H₅⁴⁺ as a trigonal bipyramid: a lower bound from the local energy, built term by term

An electron moves around these fixed nuclei, with positions (x, y, z) in bohr:
  1: charge 1 at (2.31, 0, 0)
  2: charge 1 at (−1.15, 2, 0)
  3: charge 1 at (−1.15, −2, 0)
  4: charge 1 at (0, 0, 3.28)
  5: charge 1 at (0, 0, −3.28)
E is the ground-state energy. In atomic units, without the constant repulsion between the nuclei, H = −∇²/2 + V, where V is the sum over the nuclei of −(charge)/(distance from the nucleus). Write Δ for ∇².
A variational calculation with many Gaussians gives E ≈ −1.6620 (computed). The task is to prove a lower bound without a basis set.

Terms that are alike share a coefficient, and are written as sums:
  Σ is over all the nuclei
  Σ_A is over nuclei 1, 2 and 3
  Σ_B is over nuclei 4 and 5
  Σ_K is over the pairs (1, 2), (1, 3) and (2, 3), 4.0 apart
  Σ_L is over the pairs (1, 4), (1, 5), (2, 4), (2, 5), (3, 4) and (3, 5), 4.0 apart
  Σ_T is over the triple (1, 2, 3)
Inside a sum, a, b and d are the electron's distances from the first, second and third nucleus. So |∇a| = 1 and Δa = 2/a, and c = ∇a·∇b is the cosine of the angle between the directions to the two nuclei. Also r² = x² + y² + z².

The local energy of φ = exp(−S) is
  W = Hφ/φ = V + ΔS/2 − |∇S|²/2.
For any state ψ, integration by parts gives ⟨ψ|H − W|ψ⟩ = ∫|∇ψ − ψ∇φ/φ|²/2 ≥ 0, so E ≥ inf W (Barta's inequality). Here S must be finite inside the region. It may have cusps, but no kink across a surface, which would add a delta function to W. W is concave in the coefficients of S, so optimizing them is a convex problem with one constraint for each configuration, and only a few constraints are active. Adding a multiple of f to S changes W at the rate Δf/2 − ∇S·∇f. It can raise the best bound by at most its coefficient times the sum of these rates, weighted by the active constraints' Lagrange multipliers. Limits are for ε → 0⁺. Where W diverges, the constraint is that its leading coefficient is not negative, and the rates are those of that coefficient. The rates use the printed coefficients. Multipliers and optimized values are only computed. The multipliers add up to 1, apart from those where W diverges, and negligible ones are left out. “Proved” means that W ≥ the bound was verified for all configurations by interval arithmetic on boxes, with 1/r as a coordinate far away, and with each pole bounded through its coefficient. Proved bounds are rounded down, and the gaps and their percentages come from the bounds and E as printed.

Start with S = α Σ_A(a) + β Σ_B(a), a product of orbitals on all the nuclei. W's poles at the nuclei must not be negative, so α ≥ 1 and β ≥ 1. But far away all the ∇a are parallel, so |∇S|² tends to at least 25, and the best bound is only −25/2. S needs each cusp only near its own nucleus.

Each new term comes from a scan of simple ones, with additive constants sized from the variational calculation. Every candidate in turn is added, with all the coefficients roughly optimized, and one is picked by how close its bound comes to the computed E, with a penalty for a long formula. The other candidates shown are sampled afterwards, favouring those that gain, but leaving out any that beat it or nearly tie. Pairs of the candidates shown are tried too, though some may be skipped. A pair is kept only if it looks clearly better than those tried that include the term picked and have no tiny coefficient. The search also tries dropping a term that it added earlier. These tries are reported only when they are adopted.

Round 1. About 120 candidates are tried for a term γf, including these:
  f = Σ_L(1/(a + b)), Δf = Σ_L(−2/(a(a + b)²) − 2/(b(a + b)²) + 4(1 + c)/(a + b)³).
  f = ln(Σ(exp(−0.5a))), for which, with m for the sum, ∇m = Σ((−0.5 exp(−0.5a))∇a), Δm = Σ((0.25 − 1/a) exp(−0.5a)) and Δf = Δm/m − |∇m|²/m².
  f = ln(10 + r²), Δf = 6/(10 + r²) − 4r²/(10 + r²)².
  f = Σ_L(ab/(a + b)), Δf = Σ_L(2a/(b(a + b)) + 2b/(a(a + b)) + 2c/(a + b) − 2a(2 + c)/(a + b)² − 2b(2 + c)/(a + b)² + 4ab(1 + c)/(a + b)³).
With all the coefficients optimized again:
  f | best γ | bound
  Σ_L(1/(a + b)) | −12 | −3.14
  ln(Σ(exp(−0.5a))) | −3.4 | −1.73
  ln(10 + r²) | no gain (meaning under about 1% of what is left to gain)
  Σ_L(ab/(a + b)) | 0.65 | −1.88
Keep ln(Σ(exp(−0.5a))), so that S = α Σ_A(a) + β Σ_B(a) + γ ln(Σ(exp(−0.5a))).
With γ = −3.3, β = −0.14 and α = 0.016, E ≥ −1.734 is proved, which leaves a gap of 0.072 to the computed E.
At the optimum, the active constraints are:
  (1) (0, 0, 0.3), 2.3 from nuclei 1, 2 and 3: multiplier 0.6
  (2) (−1.95, 2.3, 0), 0.85 from nucleus 2: multiplier 0.4
  (3) (ε, 0, 3.28), on nucleus 4: εW → β − 0.347γ − 1 (to three digits), multiplier 0.12

Round 2. About 110 candidates are tried for a term δf, including these:
  f = Σ_A(ln(10 + a²)), Δf = Σ_A(6/(10 + a²) − 4a²/(10 + a²)²).
  f = Σ_L(b/(5 + a)), Δf = Σ_L(2/(b(5 + a)) − 2b/(a(5 + a)²) − 2c/(5 + a)² + 2b/(5 + a)³).
  f = √(3 + r²), Δf = 3/√(3 + r²) − r²/((3 + r²)√(3 + r²)).
  f = Σ_K(ab/(a + b)), Δf = Σ_K(2a/(b(a + b)) + 2b/(a(a + b)) + 2c/(a + b) − 2a(2 + c)/(a + b)² − 2b(2 + c)/(a + b)² + 4ab(1 + c)/(a + b)³).
  f = Σ_T(abd/(a + b + d)²).
  f = Σ_L(a/(2 + b)), Δf = Σ_L(2/(a(2 + b)) − 2a/(b(2 + b)²) − 2c/(2 + b)² + 2a/(2 + b)³).
With all the coefficients optimized again:
  f | rates at (1), (2), (3) | weighted sum | best δ | bound
  Σ_A(ln(10 + a²)) | 0.44, −0.47, 0 | 0.076 | 0.74 | −1.694
  Σ_L(b/(5 + a)) | 0.15, −0.26, 0.33 | 0.026 | 1.9 | −1.711
  √(3 + r²) | 0.83, −0.75, 0 | 0.20 | 0.20 | −1.713
  Σ_K(ab/(a + b)) | 0.15, −0.87, 0 | −0.26 | −0.23 | −1.705
  Σ_T(abd/(a + b + d)²) | −0.024, −0.057, 0 | −0.037 | −1.8 | −1.707
  Σ_L(a/(2 + b)) | 0.42, −0.29, −3.0 | −0.22 | −0.056 | −1.727
Keep Σ_A(ln(10 + a²)), so that S = α Σ_A(a) + β Σ_B(a) + γ ln(Σ(exp(−0.5a))) + δ Σ_A(ln(10 + a²)).
With δ = 0.74, γ = −3.64, β = −0.224 and α = −0.18, E ≥ −1.696 is proved, which leaves a gap of 0.034.
At the optimum, the active constraints are:
  (1) (0, 0, 1), 2.3 from nucleus 4: multiplier 0.56
  (2) (−2.7, 1.9, 0), 1.6 from nucleus 2: multiplier 0.29
  (3) (−1.1, 2, 0.3), 0.30 from nucleus 2: multiplier 0.06
  (4) (−0.29, 0, 3.75), 0.55 from nucleus 4: multiplier 0.05
  (5) (−1.2, 2, 0.3), 0.30 from nucleus 2: multiplier 0.04

Round 3. About 110 candidates are tried for a term ηf, including these:
  f = ln(Σ(1/(3 + a)⁴)), for which, with m for the sum, ∇m = Σ((−4/(3 + a)⁵)∇a), Δm = Σ(20/(3 + a)⁶ − 8/(a(3 + a)⁵)) and Δf = Δm/m − |∇m|²/m².
  f = Σ_K(1/(a + b)), Δf = Σ_K(−2/(a(a + b)²) − 2/(b(a + b)²) + 4(1 + c)/(a + b)³).
  f = Σ_K(ln(10 + (a − b)²)), Δf = Σ_K(4(a − b)/(a(10 + (a − b)²)) − 4(a − b)/(b(10 + (a − b)²)) + 4(1 − c)/(10 + (a − b)²) + 8(a − b)²(c − 1)/(10 + (a − b)²)²).
  f = Σ_B(ln(1 + a²)), Δf = Σ_B(6/(1 + a²) − 4a²/(1 + a²)²).
  f = Σ_K(ln(1 + (a − b)²)), Δf = Σ_K(4(a − b)/(a(1 + (a − b)²)) − 4(a − b)/(b(1 + (a − b)²)) + 4(1 − c)/(1 + (a − b)²) + 8(a − b)²(c − 1)/(1 + (a − b)²)²).
  f = ln(3 + r²), Δf = 6/(3 + r²) − 4r²/(3 + r²)².
With all the coefficients optimized again:
  f | rates at (1), (2), (3), (4), (5) | weighted sum | best η | bound
  ln(Σ(1/(3 + a)⁴)) | 0.046, 0.60, −2.1, −0.19, −2.0 | −0.016 | −0.064 | −1.694
  Σ_K(1/(a + b)) | −0.0359, 0.113, −0.192, 0.0805, −0.156 | −0.0011 | no gain
  Σ_K(ln(10 + (a − b)²)) | 0.76, −0.19, −1.4, 0.21, −1.5 | 0.24 | 0.029 | −1.691
  Σ_B(ln(1 + a²)) | 0.34, −0.59, 0.012, 0.46, −0.077 | 0.040 | 0.036 | −1.694
  Σ_K(ln(1 + (a − b)²)) | 7.6, −0.95, −1.7, 1.9, −1.7 | 3.9 | 0.0048 | −1.687
  ln(3 + r²) | 0.50, −0.46, −0.0031, −0.49, −0.093 | 0.12 | 0.059 | −1.692
Keep Σ_K(ln(1 + (a − b)²)), so that S = α Σ_A(a) + β Σ_B(a) + γ ln(Σ(exp(−0.5a))) + δ Σ_A(ln(10 + a²)) + η Σ_K(ln(1 + (a − b)²)).
With η = 0.005, δ = 0.8, γ = −3.7, β = −0.26 and α = −0.192, E ≥ −1.688 is proved, which leaves a gap of 0.026.

So far, S = −0.192 Σ_A(a) − 0.26 Σ_B(a) − 3.7 ln(Σ(exp(−0.5a))) + 0.8 Σ_A(ln(10 + a²)) + 0.005 Σ_K(ln(1 + (a − b)²))
gives E ≥ −1.688. The gap is 1.6% of the binding energy, −E.

The search went further. Those steps are left out, as each gained little or was not proved, but they did lead to a better bound. The best one proved is E ≥ −1.684, which leaves a gap of 0.022, and comes from
  S = −0.194 Σ_A(a) − 0.267 Σ_B(a) − 3.712 ln(Σ(exp(−0.5a))) + 0.8 Σ_A(ln(10 + a²)) + 0.004 Σ_K(ln(1 + (a − b)²)) − 0.15z²/(3 + r²)² − 0.03(x³ − 3xy²)/(3 + r²)².